Li²⁺ in a spherical cavity with a Neumann wall: local-energy bounds

In atomic units, H = −½∇² − 3/r acts in the 3D continuum region r < 1, with ∂ψ/∂r = 0 at r = 1. Bound E, the lowest level with ℓ = 1, from both sides. Levels are counted within that sector.

Bounds are rounded outwards (lower ones down, upper ones up). Gaps come from the printed numbers.

Put r = x and write the radial function as r f(x). On 0 < x < 1,
  Hf = [−x f″ − 4f′ − 6f]/(2x).
The boundary condition is f′(1) = −f(1). If f > 0 inside, E lies between the extremes of the local energy e = Hf/f (Barta). For e to stay finite, f needs f′(0) = −(3/2)f(0) (the cusp).

For f = a₀ + a₁x + a₂x² that means 3a₀ + 2a₁ = 0 and a₀ + 2a₁ + 3a₂ = 0, so f = 6 − 9x + 4x². Then e = (7 − 12x)/(6 − 9x + 4x²), which is least at x = 1 and greatest at x = 0, so −5 ≤ E ≤ 7/6.

Degree 3 allows:
  f = 4 − 6x + 4x² − x³,
  f′ = −6 + 8x − 3x²,
  f″ = 8 − 6x,
  2x·Hf = −4x − 6x² + 6x³,
  e = (−2 − 3x + 3x²)/(4 − 6x + 4x² − x³).
Expand both polynomials in x^j(1 − x)^(3 − j):
j | numerator | denominator | ratio
0 | −2 | 4 | −0.50
1 | −9 | 6 | −1.50
2 | −9 | 4 | −2.25
3 | −2 | 1 | −2.00
The denominators are positive, so f has no other zero and e is a weighted mean of the ratios. Rows 2 and 0 prove −2.25 ≤ E ≤ −0.50.

Degree 7 does better:
  f = 598 − 897x + 762x² − 440x³ + 194x⁴ − 66x⁵ + 16x⁶ − 2x⁷,
  f′ = −897 + 1524x − 1320x² + 776x³ − 330x⁴ + 96x⁵ − 14x⁶,
  f″ = 1524 − 2640x + 2328x² − 1320x³ + 480x⁴ − 84x⁵,
  2x·Hf = −2238x + 3348x² − 2792x³ + 1476x⁴ − 468x⁵ + 44x⁶ + 12x⁷,
  e = (−1119 + 1674x − 1396x² + 738x³ − 234x⁴ + 22x⁵ + 6x⁶)/(598 − 897x + 762x² − 440x³ + 194x⁴ − 66x⁵ + 16x⁶ − 2x⁷).
Expand both polynomials in x^j(1 − x)^(7 − j):
j | numerator | denominator | ratio
0 | −1119 | 598 | −1.87124
1 | −6159 | 3289 | −1.87261
2 | −14851 | 7938 | −1.87087
3 | −20297 | 10845 | −1.87155
4 | −16927 | 9044 | −1.87163
5 | −8601 | 4599 | −1.87019
6 | −2469 | 1320 | −1.87045
7 | −309 | 165 | −1.87273
Rows 7 and 5, rounded outwards, prove −1.87273 ≤ E ≤ −1.87018. Subdivision sharpens that to −1.87273 ≤ E ≤ −1.87094, with e least at x = 1.

The next level in the sector is Δ ≈ 13.0 higher. Polynomials fitted to flatten e about a numerical solution's energy, checked exactly, give:
degree | lower | upper | gap/Δ | seconds
4 | −1.95 | −1.79 | 0.012 | 0.006
6 | −1.8720 | −1.8708 | 9.2e-5 | 0.008
8 | −1.8713989 | −1.8713939 | 3.8e-7 | 0.01

At E ≈ −1.871 the eigenfunction's series begins 1 − 1.5x + 1.27x² − 0.737x³ + 0.328x⁴ − 0.118x⁵, and f/598 begins 1 − 1.5x + 1.27x² − 0.736x³ + 0.324x⁴ − 0.110x⁵. The printed f of degree 7 has ⟨r⟩ ≈ 0.7757, against 0.7757 for the eigenfunction (both uncertified). Its bounds are 1.4e-4 Δ apart, while its mean energy agrees with E to 1e-8 Δ.

Local-energy bounds on the lowest level at four values of ℓ:
ℓ | lower | upper
0 | −5.483 | −5.482
1 | −1.872 | −1.871
2 | 1.832 | 1.833
3 | 6.575 | 6.576
So E lies above the lowest level of ℓ = 0, and below every level of ℓ = 2 and 3.